Covering a molecule with small reduced density matrices: one Si–C σ bond and two Si–H σ bonds of vinylsilane with its C2–Si bond stretched to 2.20 Å

Vinylsilane (C₂H₆Si, SMILES C=C[SiH3], with its heavy atoms numbered from the left), with its C2–Si bond stretched from 1.88 to 2.20 Å. Bond lengths in Å: Si–H7, Si–H9 1.47. We keep 6 electrons in 6 localized RHF/6-31G* orbitals, and freeze the other 26. Filled in the mean field: 1 = σ(Si–H7), 2 = σ(Si–H9), 3 = σ(C2–Si). Empty: 4 = σ*(C2–Si), 5 = σ*(Si–H7), 6 = σ*(Si–H9).

H = Σ h_pq E_pq + ½ Σ (pq|rs)(E_pq E_rs − δ_qr E_ps), where E_pq = a_p†a_q + b_p†b_q, and a and b annihilate up and down electrons. Our bounds are for this finite model, defined by these rounded integrals, with h_pq = h_qp, (pq|rs) = (qp|rs) = (rs|pq) and all others zero. Repulsion integrals under 10 were replaced by their mean field. All energies are in millihartree.
h11 = −2202, h22 = −2202, h33 = −2084, h44 = −1620, h55 = −1563, h66 = −1563, h12 = −68, h13 = −61, h14 = 56, h15 = −74, h16 = −69, h23 = −61, h24 = 56, h25 = −69, h26 = −74, h34 = 114, h35 = −52, h36 = −52, h45 = 37, h46 = 37, h56 = −44
(11|11) = 590, (11|22) = 271, (11|33) = 254, (11|44) = 285, (11|55) = 495, (11|66) = 296, (22|22) = 590, (22|33) = 254, (22|44) = 285, (22|55) = 296, (22|66) = 495, (33|33) = 552, (33|44) = 448, (33|55) = 277, (33|66) = 277, (44|44) = 414, (44|55) = 298, (44|66) = 298, (55|55) = 464, (55|66) = 311, (66|66) = 464
(14|14) = 15, (15|15) = 116, (16|16) = 16, (24|24) = 15, (25|25) = 16, (26|26) = 116, (34|34) = 112, (35|35) = 12, (36|36) = 12, (45|45) = 20, (46|46) = 20, (56|56) = 21
(11|15) = −83, (11|25) = 34, (11|26) = 42, (11|34) = −48, (11|35) = 31, (11|45) = −12, (11|46) = 19, (11|56) = 25, (22|15) = 42, (22|16) = 34, (22|26) = −83, (22|34) = −48, (22|36) = 31, (22|45) = 19, (22|46) = −12, (22|56) = 25, (33|13) = 10, (33|14) = −28, (33|15) = 37, (33|23) = 10, (33|24) = −28, (33|26) = 37, (33|34) = 79, (33|45) = −29, (33|46) = −29, (33|56) = −14, (44|14) = −15, (44|15) = 38, (44|24) = −15, (44|26) = 38, (44|34) = 45, (44|45) = −15, (44|46) = −15, (55|15) = −66, (55|25) = 21, (55|26) = 41, (55|34) = −47, (55|35) = 22, (55|56) = 14, (66|15) = 41, (66|16) = 21, (66|26) = −66, (66|34) = −47, (66|36) = 22, (66|56) = 14
(13|15) = 11, (14|45) = 14, (15|16) = 11, (15|34) = −10, (16|56) = 14, (23|26) = 11, (24|46) = 14, (25|26) = 11, (25|56) = 14, (26|34) = −10, (34|35) = −14, (34|36) = −14, (35|45) = −11, (36|46) = −11

We want to raise a lower bound on the energy E of the lowest singlet by treating small clusters of orbitals exactly. Which clusters should they be, and how much does it matter that they agree where they overlap? The variational 2-RDM (two-electron reduced density matrix) lower bound, or bootstrap, is a semidefinite program. Its unknowns are the one- and two-body moments (expectation values), and it minimizes ⟨H⟩ under conditions that the true state meets. The moments that it finds, the minimizer, need not be those of any state. They can be taken real, and averaged over spin rotations. We start with the sum rules ⟨N⟩ = 6, ⟨E_pq N⟩ = 6⟨E_pq⟩ and ⟨S²⟩ = 0, and with ⟨O†O⟩ ≥ 0 for every O that removes two electrons (the P condition), adds two (Q) or moves one (G). At each step we try several further conditions, and keep the cheapest that gains at least nine tenths as much as the best.

For orbital 1, say, α1 = a1†a1, β1 = b1†b1, α1′ = 1 − α1, n1 = E11, m1 = 2 − n1, S1 is its spin, and d1 projects on double occupation. A configuration lists the number of electrons in each orbital. The upper bound comes from a trial state, here the lowest singlet eigenvector, at −8164.326. Its main configurations, with their weights rounded down, are 222000 96.8%, 220200 1.3%, 022020 0.78%, 202002 0.78%, 220110 0.03%, 220101 0.03%. Numbers are computed in floating point unless they are called proved. Proved bounds are rounded outwards. Unproved energies and gains can be off by 1 in their last digit, as we round them so that they add up. Working uses the printed numbers, an expectation value given without working uses the unrounded moments, and a 0 may be a small number rounded.

Step 1. P, Q and G give −8166.614, which leaves a gap of 2.288. We show a few of the moments, rounded, in units of 10⁻⁵. We mostly pick ones that differ a lot from the trial state's, or that a test below depends on.
moment | meaning | trial state | minimizer
m1m2 | holes in σ(Si–H7) times holes in σ(Si–H9) | 41 | 1555
m1n4 | holes in σ(Si–H7) times electrons in σ*(C2–Si) | 117 | 1652
m2n6 | holes in σ(Si–H9) times electrons in σ*(Si–H9) | 3284 | 3785
E51² | a pair from σ(Si–H7) to σ*(Si–H7) | −17846 | −18709
E65² | a pair from σ*(Si–H7) to σ*(Si–H9) | 302 | 625
E54n6 | an electron from σ*(C2–Si) to σ*(Si–H7), times electrons in σ*(Si–H9) | −9 | 799
E65n4 | an electron from σ*(Si–H7) to σ*(Si–H9), times electrons in σ*(C2–Si) | 45 | −376
Against the trial state, the minimizer changes the terms of H that move no electrons by +3.71. Among the others, it saves most on moving a pair from σ(Si–H7) to σ*(Si–H7) (−1.00), then a pair from σ(Si–H9) to σ*(Si–H9) (−1.00), then an electron from σ*(C2–Si) to σ*(Si–H7) (−0.35).
With K = n4 + n5 + n6 electrons excited, ⟨K(K − 1)⟩/⟨K⟩ would be 1 for double excitations alone. It is 1.04 in the trial state and 2.27 in the minimizer, whose excitations come in larger bunches.

Erdahl's T1 condition is ⟨O†O + OO†⟩ ≥ 0 for any sum O of products of three annihilators. The three-body terms cancel. T2 is like T1, but for products of a creator followed by two annihilators. The negative eigenvalues of the whole T1 matrix, over spin orbitals, add up to −13117 in those units, with most weight on products of the orbitals 156 (6%), 256 (6%), 134 (6%) and 234 (6%). Those of T2 add up to −57692, led by 1†26 (2%), 2†15 (2%), 5†34 (2%) and 6†34 (2%).

To find the numbered tests, we scan thousands of simple inequalities at the minimizer, and pick a few that it breaks, favouring short ones with a large estimated gain.

(1) This tests the amplitude for moving a pair from σ*(Si–H7) to σ*(Si–H9) with the T1 operators u = a2a6b6 and v = a2a5b5, writing (u,v) for ⟨u†v + vu†⟩.
(u,u) = ⟨α2α6β6 + α2′α6′β6′⟩ = ⟨½ m2 + d6 − ½ m2n6⟩ = ½(1960) + 953 − ½(3785) = 40.5
(v,v) = ⟨α2α5β5 + α2′α5′β5′⟩ = ⟨½ m2 + d5 − ½ m2n5⟩ = ½(1960) + 953 − ½(1500) = 1183
(u,v) = ⟨a6†b6†b5a5⟩ = ⟨½ E65²⟩ = ½(625) = 312.5
For O = 5u − v, (O,O) = 25(40.5) + 1183 − 10(312.5) = −929.5, which is impossible. The trial state gives 1086.

(2) This tests the amplitude for moving an electron from σ*(C2–Si) to σ*(Si–H9) with the T2 operators u = b4†a4a5, v = b5†a5a6 and w = b4†a5a6.
(u,u) = ⟨α4β4′α5 + α4′β4α5′⟩ = ⟨½ n4 − d4 + ⅔ S4·S5⟩ = ½(3120) − 1493 + ⅔(−31) ≈ 46
(v,v) = ⟨α5β5′α6 + α5′β5α6′⟩ = ⟨½ n5 − d5 + ⅔ S5·S6⟩ = ½(1958) − 953 + ⅔(−3) = 24
(w,w) = ⟨β4′α5α6 + β4α5′α6′⟩ = ⟨½ n4 − ¼ n4n5 − ¼ n4n6 + ¼ n5n6 + ⅓ S4·S5 + ⅓ S4·S6 + ⅓ S5·S6⟩ = ½(3120) − ¼(1594) − ¼(1594) + ¼(1408) + ⅓(−31) + ⅓(−31) + ⅓(−3) ≈ 1093
(u,v) = ⟨a6†b4†b5a4⟩ = ⟨⅙ E65n4 + ⅓ E45E64⟩ = ⅙(−376) + ⅓(239) = 17
(u,w) = ⟨a6†a4β4 − a6†a4α5⟩ = ⟨½ n4E64 − ⅙ E64n5 + ⅙ E54E65⟩ = ½(−250) − ⅙(799) + ⅙(−392) = −323.5
(v,w) = ⟨b5†b4 − b5†b4α5 − b5†b4α6⟩ = ⟨½ E54 − ½ E54n5 − ⅓ E54n6 − ⅙ E64E56⟩ = ½(−329) − ½(−98) − ⅓(799) − ⅙(−392) = −316.5
For O = 3u + 3v + w, (O,O) = 9(46) + 9(24) + 1093 + 18(17) + 6(−323.5) + 6(−316.5) = −1811, which is impossible. The trial state gives 423.

We can ask that a few orbitals have a positive reduced density matrix, with only the electron numbers and spins that the other orbitals can complete. Its higher moments are new unknowns, shared with any other condition on those orbitals.
A condition's cost is its number of Lagrange multipliers: one for an equation or inequality, and r(r + 1)/2 for each spin block with r rows, which makes 2034 for P, Q and G. Its least eigenvalue is that of its matrix at the current minimizer, in the moments' units, with a row for each distinct product of operators. Its gain is the rise in the bound when we add it and solve again. A density matrix has a row for each allowed state. Higher moments are chosen to make the least eigenvalue as large as possible, even where kept conditions share them.
We rank the small sets of orbitals by an estimate of their gain, and try the leading ones and a few others. Once we have kept two sets of four orbitals, we rank only sets of three, and try a set of four only if a test points to it or it was a runner-up in the last step.
condition | cost | least eigenvalue | gain
density matrix of {1,4,5} | 105 | −18 | 0.221
density matrix of {1,4,6} | 105 | −25 | 0.131
density matrix of {2,4,5} | 105 | −25 | 0.131
density matrix of {2,5,6} | 105 | −25 | 0.293
density matrix of {4,5,6} | 105 | −31 | 0.493
density matrix of {1,4,5,6} | 860 | −22 | 1.336
density matrix of {3,4,5,6} | 860 | −18 | 1.222
We keep the density matrix of {1,4,5,6}, and the gap falls to 0.952.

T2′ extends T2 by letting each of its two squares add its own single annihilators, on any of the same orbitals, to O. Braces limit O to some orbitals. Doublet or quartet limits O to that spin. An independent density matrix keeps its higher moments to itself, which matters only if it has two or more orbitals in common with another. Three-positivity is ⟨O†O⟩ ≥ 0 for every O with terms of degree one and three, with the three-body moments as new unknowns.
How much of that density matrix was needed? Each of these follows from it, and is tried in its place.
condition | cost | least eigenvalue | gain | part of its gain
T1 on {1,4,5,6} | 220 | −199 | 0.414 | 31%
quartet T2 on {1,4,5,6} | 300 | −341 | 0.723 | 54%
density matrices of {1,4,5}, {1,4,6}, {1,5,6} and {4,5,6} | 420 | −34 | 0.950 | 71%
independent density matrices of {1,4,5}, {1,4,6}, {1,5,6} and {4,5,6} | 420 | – | 0.890 | 67%
T2′ on {1,4,5,6} | 2928 | −729 | 1.099 | 82%
T1 on {1,4,5,6} plus T2′ on {1,4,5,6} | 3148 | – | 1.099 | 82%
three-positivity on {1,4,5,6} | 5732 | −471 | 1.284 | 96%

Step 2. The unit is now 10⁻⁴.
moment | meaning | trial state | minimizer
m2m3 | holes in σ(Si–H9) times holes in σ(C2–Si) | 8 | 129
m2n4 | holes in σ(Si–H9) times electrons in σ*(C2–Si) | 12 | 136
E32² | a pair from σ(Si–H9) to σ(C2–Si) | 34 | 76
E42² | a pair from σ(Si–H9) to σ*(C2–Si) | −174 | −398
E42E63 | electrons from σ(Si–H9) to σ*(C2–Si) and from σ(C2–Si) to σ*(Si–H9) | −151 | −447
⟨K(K − 1)⟩/⟨K⟩ is 1.46, against 1.04 in the trial state.

(3) This tests the amplitude for moving a pair from σ(Si–H9) to σ(C2–Si) with the T2 operators u = b3†a2a6, v = b6†a4a6 and w = b2†a3a6.
(u,u) = ⟨α2β3′α6 + α2′β3α6′⟩ = ⟨½ m2 − ¼ m2m3 − ¼ m2n6 + ¼ m3n6 + ⅓ S2·S3 + ⅓ S2·S6 + ⅓ S3·S6⟩ = ½(182) − ¼(129) − ¼(347) + ¼(129) + ⅓(−2) + ⅓(0) + ⅓(−1) = 3.25
(v,v) = ⟨α4α6β6′ + α4′α6′β6⟩ = ⟨½ n6 − d6 + ⅔ S4·S6⟩ = ½(182) − 87 + ⅔(−2) ≈ 2.7
(w,w) = ⟨β2′α3α6 + β2α3′α6′⟩ = ⟨½ m3 − ¼ m2m3 + ¼ m2n6 − ¼ m3n6 + ⅓ S2·S3 + ⅓ S2·S6 + ⅓ S3·S6⟩ = ½(307) − ¼(129) + ¼(347) − ¼(129) + ⅓(−2) + ⅓(0) + ⅓(−1) ≈ 175
(u,v) = ⟨−a2†b6†b3a4⟩ = ⟨−⅙ E23E64 − ⅓ E63E24⟩ = −⅙(−3) − ⅓(0) = 0.5
(u,w) = ⟨−a3†b3†b2a2⟩ = ⟨−½ E32²⟩ = −½(76) = −38
(v,w) = ⟨−a3†b6†b2a4⟩ = ⟨−⅙ E32E64 − ⅓ E62E34⟩ = −⅙(−24) − ⅓(−71) ≈ 27.7
For O = 4u − 4v + w, (O,O) = 16(3.25) + 16(2.7) + 175 − 32(0.5) + 8(−38) − 8(27.7) ≈ −271, which is impossible. The trial state gives 140.

condition | cost | least eigenvalue | gain if independent | gain
density matrix of {2,3,4} | 105 | −1.4 | – | 0.110
density matrix of {2,3,6} | 105 | −1.5 | – | 0.188
density matrix of {3,4,6} | 105 | −2.0 | 0.107 | 0.110
density matrix of {1,2,3,6} | 860 | −0.86 | 0.415 | 0.441
density matrix of {2,3,4,6} | 860 | −1.2 | 0.381 | 0.389
density matrix of {3,4,5,6} | 860 | −0.77 | 0.350 | 0.372
We keep the density matrix of {1,2,3,6}, and the gap falls to 0.511.

Step 3.
moment | meaning | trial state | minimizer
m2m3 | holes in σ(Si–H9) times holes in σ(C2–Si) | 8 | 25
m3n4 | holes in σ(C2–Si) times electrons in σ*(C2–Si) | 561 | 575
m3n6 | holes in σ(C2–Si) times electrons in σ*(Si–H9) | 17 | 34
E51² | a pair from σ(Si–H7) to σ*(Si–H7) | −1785 | −1798
E65m3 | an electron from σ*(Si–H7) to σ*(Si–H9), times holes in σ(C2–Si) | 9 | 0

The negative eigenvalues of T1 add up to −179, led by 346 (10%), 345 (9%), 125 (9%) and 126 (8%). Those of T2 add up to −591, led by 2†34 (5%), 5†34 (5%), 3†15 (4%) and 3†26 (4%).

(4) This tests the amplitude for moving an electron from σ*(C2–Si) to σ*(Si–H7) with the T2 operators u = b4†a3a4, v = b5†a3a4 and w = b6†a3a4.
(u,u) = ⟨α3α4β4′ + α3′α4′β4⟩ = ⟨½ n4 − d4 + ⅔ S3·S4⟩ = ½(295) − 142 + ⅔(−3) = 3.5
(v,v) = ⟨α3α4β5′ + α3′α4′β5⟩ = ⟨½ n4 − ¼ m3n4 + ¼ m3n5 − ¼ n4n5 + ⅓ S3·S4 + ⅓ S3·S5 + ⅓ S4·S5⟩ = ½(295) − ¼(575) + ¼(27) − ¼(20) + ⅓(−3) + ⅓(0) + ⅓(−3) = 3.5
(w,w) = ⟨α3α4β6′ + α3′α4′β6⟩ = ⟨½ n4 − ¼ m3n4 + ¼ m3n6 − ¼ n4n6 + ⅓ S3·S4 + ⅓ S3·S6 + ⅓ S4·S6⟩ = ½(295) − ¼(575) + ¼(34) − ¼(23) + ⅓(−3) + ⅓(0) + ⅓(−3) = 4.5
(u,v) = ⟨b5†b4α3′ − b5†b4α4⟩ = ⟨−½ n4E54 + ⅓ E54m3 − ⅙ E53E34⟩ = −½(−31) + ⅓(−77) − ⅙(−37) = −4
(u,w) = ⟨b6†b4α3′ − b6†b4α4⟩ = ⟨−½ n4E64 + ⅓ E64m3 − ⅙ E63E34⟩ = −½(−32) + ⅓(−71) − ⅙(−35) ≈ −1.8
(v,w) = ⟨b6†b5α3′ − b6†b5α4⟩ = ⟨⅓ E65m3 − ⅓ E65n4 − ⅙ E63E35 − ⅙ E45E64⟩ = ⅓(0) − ⅓(7) − ⅙(3) − ⅙(2) ≈ −3.2
For O = u + v + w, (O,O) = 3.5 + 3.5 + 4.5 + 2(−4) + 2(−1.8) + 2(−3.2) = −6.5, which is impossible. The trial state gives 7.9.

condition | cost | least eigenvalue | gain if independent | gain
density matrix of {1,3,5} | 105 | −0.18 | 0.013 | 0.019
density matrix of {2,5,6} | 105 | −0.15 | 0.016 | 0.024
density matrix of {3,4,5} | 105 | −0.38 | 0.034 | 0.034
density matrix of {3,4,6} | 105 | −0.18 | 0.008 | 0.012
density matrix of {2,3,4,6} | 860 | −0.16 | 0.095 | 0.134
density matrix of {3,4,5,6} | 860 | −0.21 | 0.215 | 0.240
The last addition has cut the gain of the density matrix of {3,4,6} from 0.110 to 0.012. We keep the density matrix of {3,4,5,6}, and the gap falls to 0.271.

Step 4.
moment | meaning | trial state | minimizer
m2n4 | holes in σ(Si–H9) times electrons in σ*(C2–Si) | 12 | 19
m3n5 | holes in σ(C2–Si) times electrons in σ*(Si–H7) | 17 | 24
n4n5 | electrons in σ*(C2–Si) times electrons in σ*(Si–H7) | 10 | 17
E43² | a pair from σ(C2–Si) to σ*(C2–Si) | −2298 | −2306
E51² | a pair from σ(Si–H7) to σ*(Si–H7) | −1785 | −1794
Against the trial state, the minimizer changes the terms of H that move no electrons by +0.772. Among the others, it saves most on moving a pair from σ(Si–H7) to σ*(Si–H7) (−0.104), then a pair from σ(C2–Si) to σ*(C2–Si) (−0.082), then two electrons from σ(Si–H7) and σ(C2–Si) to σ*(C2–Si) and σ*(Si–H7) (−0.078).

condition | cost | least eigenvalue | gain if independent | gain
density matrix of {1,2,4} | 105 | −0.03 | 0.000 | 0.001
density matrix of {1,2,5} | 105 | −0.02 | 0.001 | 0.003
density matrix of {1,3,5} | 105 | −0.14 | 0.006 | 0.012
density matrix of {2,3,4} | 105 | −0.04 | 0.001 | 0.005
density matrix of {2,3,4,6} | 860 | −0.06 | 0.022 | 0.062
We keep the density matrix of {2,3,4,6}, and the gap falls to 0.209.

Step 5. The unit is now 10⁻⁵.
moment | meaning | trial state | minimizer
m1m3 | holes in σ(Si–H7) times holes in σ(C2–Si) | 78 | 134
m1n4 | holes in σ(Si–H7) times electrons in σ*(C2–Si) | 117 | 183
n4n5 | electrons in σ*(C2–Si) times electrons in σ*(Si–H7) | 104 | 177
E43² | a pair from σ(C2–Si) to σ*(C2–Si) | −22983 | −23059
E51² | a pair from σ(Si–H7) to σ*(Si–H7) | −17846 | −17931

The negative eigenvalues of T1 add up to −611, led by 145 (10%), 345 (10%), 126 (10%) and 236 (10%). Those of T2 add up to −2021, led by 3†15 (6%), 1†34 (5%), 5†26 (4%) and 5†35 (3%).

condition | cost | least eigenvalue | gain if independent | gain
density matrix of {1,2,4} | 105 | 0.08 | 0.000 | 0.001
density matrix of {1,2,5} | 105 | −0.19 | 0.000 | 0.002
density matrix of {1,3,5} | 105 | −1.7 | 0.007 | 0.011
We keep the density matrix of {1,3,5}, and the gap falls to 0.198.

These five additions cost 3545. Leaving out each addition in turn would lose 0.164, 0.163, 0.166, 0.061 and 0.011. For comparison, P, Q and G would leave 0.695 with the density matrices of all triples at a cost of 2100, or 0.177 with all of T1 at a cost of 2695, or 0.009 with all of T2′ at a cost of 30201.

For the conditions that we kept, the Lagrange multipliers write H as a constant plus terms with nonnegative expectation values (a sum-of-squares certificate, too long to print). Rounding them and the trial state, checking in exact arithmetic and rounding the result outwards proves −8164.526 ≤ E ≤ −8164.326.
Evaluating the certificate in the trial state shows where the remaining gap is, rounded so as to add up: 0.015 in P, 0.011 in Q, 0.087 in G, 0.023 in the density matrix of {1,4,5,6}, 0.023 in the density matrix of {1,2,3,6}, 0.019 in the density matrix of {3,4,5,6}, 0.009 in the density matrix of {2,3,4,6} and 0.011 in the density matrix of {1,3,5}.